A semiclassical series with a proved remainder for a deep well in three dimensions

(a) A particle in three dimensions has H = −∇² + V with V = g²F² and F = r⁵ + r³ + r (ħ²/2m = 1). E₀ is its lowest energy with angular momentum ℓ = 2. Enclose E₀ for every g > 0.
(b) As in (a), with F = r⁵ + r³ + 2r.

Bounds are rounded outwards (lower ones down, upper ones up). Percentage gaps come from the rounded numbers as printed.

(a) Writing ψ = r²Yf(r), with Y a spherical harmonic, makes f a radial function in 7 dimensions, with ∇²f = f″ + 6f′/r and weight r⁶.

If exp(−∫W) decays, E₀ lies between the extremes of the local energy U = V + div W − W², where div W = W′ + 6W/r. With W = gF + W₁, U = g(div F − 2FW₁) + A, where A = div W₁ − W₁². F grows while the corrections stay bounded, so the decay is assured.

Here div F = 11r⁴ + 9r² + 7, which is 7 where F = 0. W₁ = r(11r² + 9)/(2(r² + r + 1)(r² − r + 1)) makes the bracket equal to that everywhere, and A = −(11r⁶ − 10r⁴ − 207r² − 126)/(4(r² + r + 1)²(r² − r + 1)²). Now
  (r² − r + 1)²(r² + r + 1)²(A + 1/6) = r⁸/6 − 29r⁶/12 + 3r⁴ + 625r²/12 + 95/3 = r²(r² − 9)²(r²/6 + 7/12) + 29r²/6 + 95/3 ≥ 0
  (r² − r + 1)²(r² + r + 1)²(63/2 − A) = 63r⁸/2 + 263r⁶/4 + 92r⁴ + 45r²/4 ≥ 0
so 7g − 1/6 ≤ E₀ ≤ 7g + 63/2.

At three couplings, the last bounds on E₀ and their gap as a share of the energy itself are
g | lower | upper | numerical (uncertified) | gap
8 | 55.8 | 87.5 | 82.3 | 39%
32 | 223 | 256 | 254 | 13%
128 | 895 | 928 | 927 | 3.6%

(b) Here div F = 11r⁴ + 9r² + 14, which is 14 where F = 0. W₁ = r(11r² + 9)/(2(r⁴ + r² + 2)) makes the bracket equal to that everywhere, and A = −(11r⁶ − 10r⁴ − 405r² − 252)/(4(r⁴ + r² + 2)²). Now
  (r⁴ + r² + 2)²(A + 1/2) = r⁸/2 − 7r⁶/4 + 5r⁴ + 413r²/4 + 65 = (1/2)r⁴(r² − 7/4)² + 111r⁴/32 + 413r²/4 + 65 ≥ 0
  (r⁴ + r² + 2)²(50/3 − A) = 50r⁸/3 + 433r⁶/12 + 485r⁴/6 − 415r²/12 + 11/3 = (r² − 1/5)²(50r⁴/3 + 171r²/4 + 275/3) + 28r⁴/5 + 28r²/75 ≥ 0
so 14g − 1/2 ≤ E₀ ≤ 14g + 50/3.

At three couplings, the last bounds on E₀ and their gap as a share of the energy itself are
g | lower | upper | numerical (uncertified) | gap
2 | 27.5 | 44.7 | 43.3 | 40%
8 | 111.5 | 128.7 | 128.4 | 13%
32 | 447.5 | 464.7 | 464.1 | 3.7%